Free energy of the three-state Potts antiferromagnet on the edge-decorated honeycomb lattice with two types of bond

The infinite edge-decorated honeycomb lattice has sites A to E in each cell (x,y). With a bare letter meaning cell 0, the bonds of type 1 are the translates of A–B, A–C and A–E(0,−1); those of type 2 are the translates of B–D(−1,0), C–D and D–E. Each site has one of the colours a, b, c, and δᵢⱼ is 1 for equal colours and 0 otherwise. The Boltzmann weight has a factor (1/6)^δᵢⱼ for each bond of type 1 and (1/8)^δᵢⱼ for each bond of type 2. Z sums these weights on a box of N sites with free boundaries. Bound p = lim (ln Z)/N, which is −βf per site.

Bounds are rounded outwards (lower ones down, upper ones up). Gaps and percentages come from the printed numbers.

Give the states a, b, c independent probabilities (1/14, 1/14, 6/7) on A; (20/41, 20/41, 1/41) on B, C and E; (1/20, 1/20, 9/10) on D. By Gibbs–Bogoliubov, p is at least any state's entropy plus its mean log weight, here 0.6553 + 0.0544 ln(1/6) + 0.0424 ln(1/8), so p ≥ 0.4696.

Order the sites by y, then x, then letter, and write the weight as a product of one factor W per site, which depends on that site and on a few earlier ones, its shield. Summing over the last site turns its W into a number R(shield), and so on backwards, so each site multiplies Z by between min R and max R. Moving a positive factor from some sites in one W to their translates in another leaves p unchanged, and can make R more even. Each site is numbered 0, and its shield 1, 2, … is the first k of its list, but always includes those before the semicolon, with which it interacts.
A: E(0,−1); D(−1,0), E(1,−1), E(−1,0), E(2,−1), E(−2,0), E(3,−1)
B: A, D(−1,0);
C: A; E(1,−1), E(−1,0), E(2,−1), E(−2,0), E(3,−1), E(−3,0)
D: C; E(1,−1), E(−1,0), E(2,−1), E(−2,0), E(3,−1), E(−3,0)
E: D; E(−1,0), E(2,−1), E(1,−1), E(−2,0), E(3,−1), E(−3,0)
Shield states are listed up to permuting the colours.

With nothing moved, only the sites that interact with site 0 matter.
A: W = (1/6)^δ₀₁, and R = 1/6 + 2 = 13/6 always.
B: W = (1/6)^δ₀₁ · (1/8)^δ₀₂, so R(aa) = 1/48 + 2 = 97/48, R(ab) = 1/6 + 1/8 + 1 = 31/24.
C: W = (1/6)^δ₀₁, and R = 1/6 + 2 = 13/6 always.
D: W = (1/8)^δ₀₁, and R = 1/8 + 2 = 17/8 always.
E: W = (1/8)^δ₀₁, and R = 1/8 + 2 = 17/8 always.
Hence 13/6 × 31/24 × 13/6 × 17/8 × 17/8 ≤ e^(5p) ≤ 13/6 × 97/48 × 13/6 × 17/8 × 17/8, and 0.661 ≤ p ≤ 0.752.

At k = 2, move factors from 1,2 of A to 2,0 of D; 1,2 of B to 0,2 of A and 1,2 of D to 0,2 of C.
A: W = (1/6)^δ₀₁ · (29/24)^δ₁₂ · (25/16)^δ₀₂, so R(aa) = 0.3147 + 2×1.2083 = 2.7313, R(ab) = 0.1667 + 1.5625 + 1 = 2.7292.
B: W = (1/6)^δ₀₁ · (1/8)^δ₀₂ · (16/25)^δ₁₂, so R(aa) = 1/75 + 2×16/25 = 97/75, R(ab) = 1/6 + 1/8 + 1 = 31/24.
C: W = (1/6)^δ₀₁ · (14/13)^δ₀₂, so R(aa) = 7/39 + 2 = 85/39, R(ab) = 1/6 + 14/13 + 1 = 175/78.
D: W = (1/8)^δ₀₁ · (24/29)^δ₀₂ · (13/14)^δ₁₂, so R(aa) = 39/406 + 2×13/14 = 793/406, R(ab) = 1/8 + 24/29 + 1 = 453/232.
E: W = (1/8)^δ₀₁, and R = 1/8 + 2 = 17/8 always.
Hence, rounding outwards, 2.7291 × 31/24 × 85/39 × 453/232 × 17/8 ≤ e^(5p) ≤ 2.7314 × 97/75 × 175/78 × 793/406 × 17/8, and 0.6923 ≤ p ≤ 0.6987.

At k = 3, move factors from 1,2 of A to 2,0 of D; 1,3 of A to 2,0 of E; 1,2 of B to 0,2 of A; 1,2 of C to 0,3 of A and 1,2 of D to 0,2 of C.
A: W = (1/6)^δ₀₁ · (53/44)^δ₁₂ · (112/113)^δ₁₃ · (25/16)^δ₀₂ · (35/36)^δ₀₃, so R(aaa) = 0.302271 + 2×1.193886 ≈ 2.6900, R(aab) = 0.3137 + 1.1711 + 1.2045 = 2.6893, R(aba) = 0.16060 + 1.54867 + 0.99115 ≈ 2.7004, R(abb) = 0.1667 + 1.5191 + 1 = 2.6858, R(abc) = 0.1667 + 1.5625 + 0.9722 = 2.7014.
B: W = (1/6)^δ₀₁ · (1/8)^δ₀₂ · (16/25)^δ₁₂, so R(aa) = 1/75 + 2×16/25 = 97/75, R(ab) = 1/6 + 1/8 + 1 = 31/24.
C: W = (1/6)^δ₀₁ · (36/35)^δ₁₂ · (57/53)^δ₀₂, so R(aaa) = R(aab) = 342/1855 + 2×36/35 = 594/265, R(aba) = R(abb) = R(abc) = 1/6 + 57/53 + 1 = 713/318.
D: W = (1/8)^δ₀₁ · (44/53)^δ₀₂ · (53/57)^δ₁₂, so R(aaa) = R(aab) = 11/114 + 2×53/57 = 223/114, R(aba) = R(abb) = R(abc) = 1/8 + 44/53 + 1 = 829/424.
E: W = (1/8)^δ₀₁ · (113/112)^δ₀₂, so R(aaa) = R(aab) = 113/896 + 2 = 1905/896, R(aba) = R(abb) = R(abc) = 1/8 + 113/112 + 1 = 239/112.
Hence, rounding outwards, 2.6857 × 31/24 × 594/265 × 829/424 × 1905/896 ≤ e^(5p) ≤ 2.7014 × 97/75 × 713/318 × 223/114 × 239/112, and 0.6951 ≤ p ≤ 0.6975.

Next, arbitrary moved factors are optimized for each side separately, the lower one by a local search. The upper bound is then the Markov entropy decomposition, which replaces the entropy per site by that of a site given its shield. Gaps are relative to Δ = p − 0.3244, the gain over uniformly random states, which is 0.372 at the midpoint of the best bounds.
k | shield states | p ≥ | p ≤ | gap/Δ | time
1 | 6 | 0.661 | 0.752 | 24% | 0.1 s
2 | 10 | 0.6926 | 0.6984 | 1.6% | 0.2 s
3 | 22 | 0.69587 | 0.69681 | 0.25% | 0.3 s
4 | 58 | 0.69637 | 0.69652 | 0.040% | 0.3 s
5 | 166 | 0.696447 | 0.696472 | 0.0067% | 0.6 s
6 | 490 | 0.6964589 | 0.6964626 | 0.00099% | 4 s
7 | 1,462 | 0.69646056 | 0.69646118 | 0.00017% | 2 s

The Bethe approximation, 0.6964546, lies 0.0016% of Δ below the best lower bound. At k = 6, the upper bound is 0.752 with nothing moved, no better with one-site factors, 0.696742 with pairs, 0.6964649 with triples and 0.6964626 with four-site factors, as with all factors.

The local distribution that attains the k = 7 upper bound has, uncertified, ⟨δᵢⱼ⟩ = 0.077 on type 1 and ⟨δᵢⱼ⟩ = 0.059 on type 2, against 0.091 and 0.071 in the product state. With the weight (1/8)^(δᵢⱼ) changed to w^(δᵢⱼ), w = 125/1002 gives p ≤ 0.69639075 and w = 501/4000 gives p ≤ 0.69653175. As p is convex in ln w, with slope (3/5)⟨δᵢⱼ⟩ on type 2, chords to p ≥ 0.69646056 prove 0.0582 ≤ ⟨δᵢⱼ⟩ ≤ 0.0594, averaged over bonds of type 2.